Lattice gas on a chain with the infinite-range repulsion 216/r³, altered at short range

Each site of an infinite chain holds at most one classical particle, and every pair at distance r costs V(r) = 216/r³, except that V(2) = 216. Bound the least energy per site, E₀, over all configurations of density θ = 3/10, 5/11, 3/5 or 5/8.

Bounds, including those on the terms of a sum, are rounded outwards (lower ones down, upper ones up). Gaps come from the printed bounds.

Number the particles along the chain. The distance from one to its k-th successor is an integer with mean k/θ. If a potential U is convex, Jensen's inequality says that it costs least when that distance takes only the two nearest integers. Summing over k gives Hubbard's lower bound.

Here V = 216, 216, 8, 27/8, 1.728, 1, … is not convex, as its second difference is −208 at r = 2. The greatest convex U below V differs from it in U(2) = 112.

Another bound treats distances below R exactly, by a linear program over the frequencies of R-site windows. The positive tail can be dropped, or kept as a convex potential by extending it linearly inwards. For R = 3 the extension is 69/4 and 101/8 at r = 1 and 2, which leaves 795/4 and 1627/8 for the windows. Hubbard's bound on the convex part is then added to theirs.

At θ = 3/10, k = 1 to 3 cost at least (2U(3) + U(4))/3 ≥ 6.4583, (U(6) + 2U(7))/3 ≥ 0.7531 and U(10) = 0.216 per particle. Each further 3 in k adds 10 to the distances, and all those terms add at least 0.2343. The sum, times θ, gives E₀ ≥ 2.2985. Particles at ⌊k/θ⌋ repeat 1001001000 and have just these distances, at all of which U = V, so they are a ground state, and the same series, rounded up, gives E₀ ≤ 2.2986.

At θ = 5/11, k = 1 to 5 cost at least (4U(2) + U(3))/5 = 91.2, (3U(4) + 2U(5))/5 = 2.7162, (2U(6) + 3U(7))/5 ≥ 0.7778, (U(8) + 4U(9))/5 ≥ 0.3214 and U(11) ≥ 0.1622 per particle. Each further 5 in k adds 11 to the distances, and all those terms add at least 0.3337. The sum, times θ, gives E₀ ≥ 43.414. The most even pattern, 10101010100 repeated, has E ≤ 81.233. Repeating 11001100100 does better, with E ≤ 43.541. So Hubbard's bound leaves a gap of 0.29% of that energy. The table gives the lower bounds from windows, with their gaps.

R | tail dropped | tail kept
3 | 39.272 (9.8%) | 43.414 (0.29%)
6 | 42.838 (1.6%) | 43.530 (0.025%)
8 | 43.158 (0.88%) | 43.530 (0.025%)
10 | 43.273 (0.62%) | 43.538 (0.0069%)

So 43.538 ≤ E₀ ≤ 43.541.

At θ = 3/5, k = 1 to 3 cost at least (U(1) + 2U(2))/3 ≥ 146.666, (2U(3) + U(4))/3 ≥ 6.458 and U(5) = 1.728 per particle. Each further 3 in k adds 5 to the distances, and all those terms add at least 1.900. The sum, times θ, gives E₀ ≥ 94.05. The most even pattern, 11010 repeated, has E ≤ 135.66. Repeating 1101101100 does better, with E ≤ 115.05. So Hubbard's bound leaves a gap of 18%.

R | tail dropped | tail kept
3 | 108.00 (6.1%) | 114.85 (0.17%)
6 | 113.69 (1.2%) | 115.03 (0.017%)
8 | 114.41 (0.56%) | 115.04 (0.0087%)
10 | 114.58 (0.41%) | 115.04 (0.0087%)

So 115.04 ≤ E₀ ≤ 115.05, which meet to within rounding.

At θ = 5/8, k = 1 to 5 cost at least (2U(1) + 3U(2))/5 = 153.6, (4U(3) + U(4))/5 = 7.075, (U(4) + 4U(5))/5 ≥ 2.057, (3U(6) + 2U(7))/5 ≥ 0.851 and U(8) ≥ 0.421 per particle. Each further 5 in k adds 8 to the distances, and all those terms add at least 0.871. The sum, times θ, gives E₀ ≥ 103.04. The most even pattern, 11011010 repeated, has E ≤ 142.05. Repeating 1101101101101100 does better, with E ≤ 129.19. So Hubbard's bound leaves a gap of 20%.

R | tail dropped | tail kept
3 | 121.50 (6.0%) | 129.04 (0.12%)
6 | 127.69 (1.2%) | 129.16 (0.023%)
8 | 128.47 (0.56%) | 129.17 (0.015%)
10 | 128.70 (0.38%) | 129.17 (0.015%)

So 129.17 ≤ E₀ ≤ 129.19.

The linear programs took 0.5 s.